Forces and potentials from energy bounds for ¹Σ⁺ and ³Σ⁺ in LiHeH₂⁵⁺ (line, R = 1.25 bohr)

Two electrons move in the continuum around fixed nuclei: Li, He, H(1) and H(2) lie on a line in that order, with spacing R, where R = 1.25. In atomic units Ĥ = h₁ + h₂ + 1/r₁₂, with h = −∇²/2 − 3/r_Li − 2/r_He − 1/r_H(1) − 1/r_H(2). Energies omit the nuclear repulsion, 1/1.25 + 2/1.25 + 6/1.25 + 2/2.5 + 3/2.5 + 3/3.75 = 10. The point group is C∞v, of whose rotations about the z axis only multiples of 45° are used to sort the states. In each of the sectors ¹Σ⁺ (totally symmetric) and ³Σ⁺, the levels are E₀ ≤ E₁ ≤ …, with each multiplet counted once. What does an enclosure of E₀ prove about the exact state?

Bounds are rounded outwards (lower ones and ρ down, upper ones up), and the factor 2λ + 2c − s is rounded up. Relative widths come from the printed numbers.

Certified lower bounds on the levels of h include −6.889 (1σ), −5.179 (2σ), −3.417 (3σ) and −2.629 (4σ). Their sums bound the levels of Ĥ, as the repulsion is positive. Bazley's projection, 1/r₁₂ ≥ (Q r₁₂ Q)⁻¹ with Q spanned by the pairs of 37 orbitals, restores part of it:

sector | some low configurations without repulsion | Bazley's E₀ ≥ | Bazley's E₁ ≥
¹Σ⁺ | (1σ)² −13.778, 1σ 2σ −12.068, (2σ)² −10.358 | −12.360 | −11.028
³Σ⁺ | 1σ 2σ −12.068, 1σ 3σ −10.306, 1σ 4σ −9.518 | −11.342 | −9.849

A normalized ψ of K correlated Gaussians has λ = ⟨Ĥ⟩ and r = (Ĥ − λ)ψ. Even with half its kinetic energy, h is certified to stay above −13.1. So with T the electrons' kinetic energy and any s > 0, Ĥ + c ≥ (T + s)/2 for c = 26.2 + s/2. Given ρ ≤ E₁ and μ ≥ ⟨r|(Ĥ + c)⁻¹|r⟩, the weighted Temple inequality bounds λ − E₀ by ε = μ(ρ + c)/(ρ − λ). Where Bazley's bound on E₀ is closer, ε is the distance to that. The part χ of ψ orthogonal to the exact state lies above ρ and has ⟨χ|Ĥ − E₀|χ⟩ ≤ ε, so ‖χ‖² ≤ b = ε/(ρ − λ) and ⟨χ|T|χ⟩ ≤ τ = 2ε + (2λ + 2c − s)b. By hydrogen's inequality ⟨χ|1/r|χ⟩ ≤ ‖χ‖‖∇χ‖, its 1/r₁₂ is at most √(bτ), and its Σ1/r over both electrons twice that. For an operator A ≥ 0, √⟨A⟩ obeys the triangle inequality, so the exact mean lies between the two values (√⟨ψ|A|ψ⟩ ± √⟨χ|A|χ⟩)², once the larger is divided by 1 − b. Each step is rounded outwards, with μ covering the rounding of λ, and each ± has one more unit in its last digit for the rounding of the root before it.

¹Σ⁺ has ρ = −11.028, s = 5 and c = 28.7. Some smaller bases give:

K | λ | μ | ε | b | τ | √(T in ψ) ± √τ | exact T
32 | −12.2620 | 0.00478 | 0.0685 | 0.0556 | 1.69 | 2.58 ± 1.31 | [1, 17]
64 | −12.26374 | 0.000508 | 0.00727 | 0.00589 | 0.179 | 2.582 ± 0.425 | [4.6, 9.1]
128 | −12.263929 | 4.30×10⁻⁵ | 0.000615 | 0.000498 | 0.0152 | 2.582 ± 0.125 | [6.0, 7.4]

At K = 256 (61 s), λ = −12.2639433 and μ = 4.63×10⁻⁶. Rounding up, ε = 0.0000663, b = 0.0000663/1.2359433 = 5.37×10⁻⁵, τ = 2·0.0000663 + 27.88·5.37×10⁻⁵ = 0.00163 and √(bτ) = 0.000296.

A | mean in ψ | its root ± √(bound in χ) | exact mean | relative width
T | 6.66767 | 2.5822 ± 0.0405 | [6.46, 6.88] | 6.3%
1/r₁₂ | 1.29937 | 1.1399 ± 0.0174 | [1.260, 1.340] | 6.2%
Σ1/r_Li | 4.67100 | 2.1612 ± 0.0245 | [4.56, 4.78] | 4.7%
Σ1/r_He | 2.32252 | 1.5240 ± 0.0245 | [2.24, 2.40] | 6.9%
Σ1/r_H(1) | 0.97639 | 0.9881 ± 0.0245 | [0.928, 1.026] | 10%
Σ1/r_H(2) | 0.59656 | 0.7724 ± 0.0245 | [0.559, 0.636] | 13%

³Σ⁺ has ρ = −9.849, s = 5 and c = 28.7. Some smaller bases give:

K | λ | μ | ε | b | τ | √(T in ψ) ± √τ | exact T
32 | −11.3260 | 0.00503 | 0.0160 | 0.0109 | 0.357 | 2.688 ± 0.599 | [4.3, 11.0]
64 | −11.32800 | 0.000613 | 0.00782 | 0.00529 | 0.174 | 2.688 ± 0.419 | [5.1, 9.8]
128 | −11.328226 | 6.32×10⁻⁵ | 0.000806 | 0.000545 | 0.0179 | 2.688 ± 0.135 | [6.5, 8.0]

At K = 256 (63 s), λ = −11.3282475 and μ = 5.81×10⁻⁶. Rounding up, ε = 0.0000741, b = 0.0000741/1.4792475 = 5.01×10⁻⁵, τ = 2·0.0000741 + 29.75·5.01×10⁻⁵ = 0.00164 and √(bτ) = 0.000287.

A | mean in ψ | its root ± √(bound in χ) | exact mean | relative width
T | 7.22560 | 2.6880 ± 0.0406 | [7.00, 7.45] | 6.2%
1/r₁₂ | 0.71382 | 0.8449 ± 0.0171 | [0.685, 0.744] | 8.3%
Σ1/r_Li | 3.80109 | 1.9496 ± 0.0241 | [3.70, 3.90] | 5.3%
Σ1/r_He | 2.93003 | 1.7117 ± 0.0241 | [2.84, 3.02] | 6.1%
Σ1/r_H(1) | 1.30572 | 1.1427 ± 0.0241 | [1.25, 1.37] | 9.2%
Σ1/r_H(2) | 0.69861 | 0.8358 ± 0.0241 | [0.658, 0.740] | 12%

The total energy E is E₀ ∈ [λ − ε, λ] plus the centres' own 10. The virial theorem gives the force on a uniform stretch, −R dE/dR = E + ⟨T⟩:

state | E | E + ⟨T⟩ | dE/dR | the frame tends to
¹Σ⁺ | [−2.2641, −2.2639] | [4.1959, 4.6161] | [−3.70, −3.35] | expand
³Σ⁺ | [−1.3284, −1.3282] | [5.6716, 6.1218] | [−4.90, −4.53] | expand

The exact means are ordered as follows.
T: ¹Σ⁺ < ³Σ⁺
1/r₁₂: ³Σ⁺ < ¹Σ⁺
Σ1/r_Li: ³Σ⁺ < ¹Σ⁺
Σ1/r_He: ¹Σ⁺ < ³Σ⁺
Σ1/r_H(1): ¹Σ⁺ < ³Σ⁺
Σ1/r_H(2): ¹Σ⁺ < ³Σ⁺